Is there a bond in the 5gδ state of NH⁷⁺?

An electron in ℝ³ has H = −½Δ − 7/r_A − 1/r_B in atomic units, with A and B fixed R apart. In ξ = (r_A+r_B)/R and η = (r_B−r_A)/R, the level that becomes 5g in the united atom, 5gδ, has axial angular momentum m = 2, no node in ξ and 2 nodes in η. With its energy E(R), does W = E + 7/R have a well, or dip under its limit at infinite R?

Bounds are rounded outwards (lower ones down, upper ones up), with distances after "good to" rounded up. The percentage and the limit on t come from the printed numbers, and are rounded down.

3dδ, 4fδ and 5gδ never cross, so at large R they end at −49/18 (n = 3 on A), −49/32 (n = 4 on A) and −49/50 (n = 5 on A), 5gδ with parabolic numbers n₁ = 0, n₂ = 2. There W ≈ −49/50 + 6/R − 15/(7R²) (uncertified), which repels at long range through the charges 1 and 6 of the fragments.

With E = −2p²/R², 2r_Ar_B(H−E) is the sum of X = −∂(ξ²−1)∂ + 4/(ξ²−1) + p²(ξ²−1) − 8Rξ on ξ > 1 and Y = −∂(1−η²)∂ + 4/(1−η²) + p²(1−η²) − 6Rη on |η| < 1. X's lowest eigenvalue α and Y's third β grow with p and cancel at the level, so 5gδ lies above a trial energy exactly when α + β > 0 there. On Laguerre and Legendre series, X and Y are diagonal plus a sum of squares. Dropping the squares beyond a cut gives exact floors under α and β, and zeroing the coefficients beyond it gives ceilings. At R = 48, cuts at N Laguerre and L Legendre terms give:
N | L | W ≥ | W ≤ | above −49/50?
2 | 16 | −2.033 | −0.689 | undecided
2 | 18 | −1.513 | −0.763 | undecided
2 | 20 | −1.009 | −0.814 | undecided
2 | 23 | −0.896 | −0.848 | yes
2 | 26 | −0.859 | −0.855 | yes
2 | 29 | −0.857 | −0.855 | yes

By the virial theorem the product RE falls as R grows, with slope −⟨−½Δ⟩. So a floor under E at R keeps W ≥ −49/50 inwards as far as (RE + 7)/(−49/50). From R = 60:
E(60) ≥ −0.998, so RW ≥ 60×(−0.998) + 7 = −52.88, good to 54.
E(54) ≥ −1, so RW ≥ 54×(−1) + 7 = −47, good to 48.
E(48) ≥ −1.01, so RW ≥ 48×(−1.01) + 7 = −41.48, good to 42.4.
E(42.4) ≥ −1.01, so RW ≥ 42.4×(−1.01) + 7 = −35.824, good to 36.6.
E(36.6) ≥ −1.01, so RW ≥ 36.6×(−1.01) + 7 = −29.966, good to 30.6.
E(30.6) ≥ −1.02, so RW ≥ 30.6×(−1.02) + 7 = −24.212, good to 24.8.
E(24.8) ≥ −1.03, so RW ≥ 24.8×(−1.03) + 7 = −18.544, good to 19.
E(19) ≥ −1.04, so RW ≥ 19×(−1.04) + 7 = −12.76, good to 13.1.
E(13.1) ≥ −1.07, so RW ≥ 13.1×(−1.07) + 7 = −7.017, good to 7.2.
E(7.2) ≥ −1.16, so RW ≥ 7.2×(−1.16) + 7 = −1.352, good to 1.4.
E(1.4) ≥ −1.29, so RW ≥ 1.4×(−1.29) + 7 = 5.194, which isn't negative.
These 11 steps (0.1 s) prove W ≥ −49/50 for all R ≤ 60. They exclude neither a well above −49/50 nor one beyond 60. The 6/R alone would allow steps of 6/(49/50) ≈ 6.12; the first is 6, and the shortest but the last 5.6.

At R = 48, E ≤ −1.0017 lies at least 0.0217 under −49/50, which is at least 14.8% of the repulsion 7/48. Multiplying both charges by t and dividing R by t multiplies E by t² and the repulsion by t³, so 5gδ would dip under its limit for t < 0.148.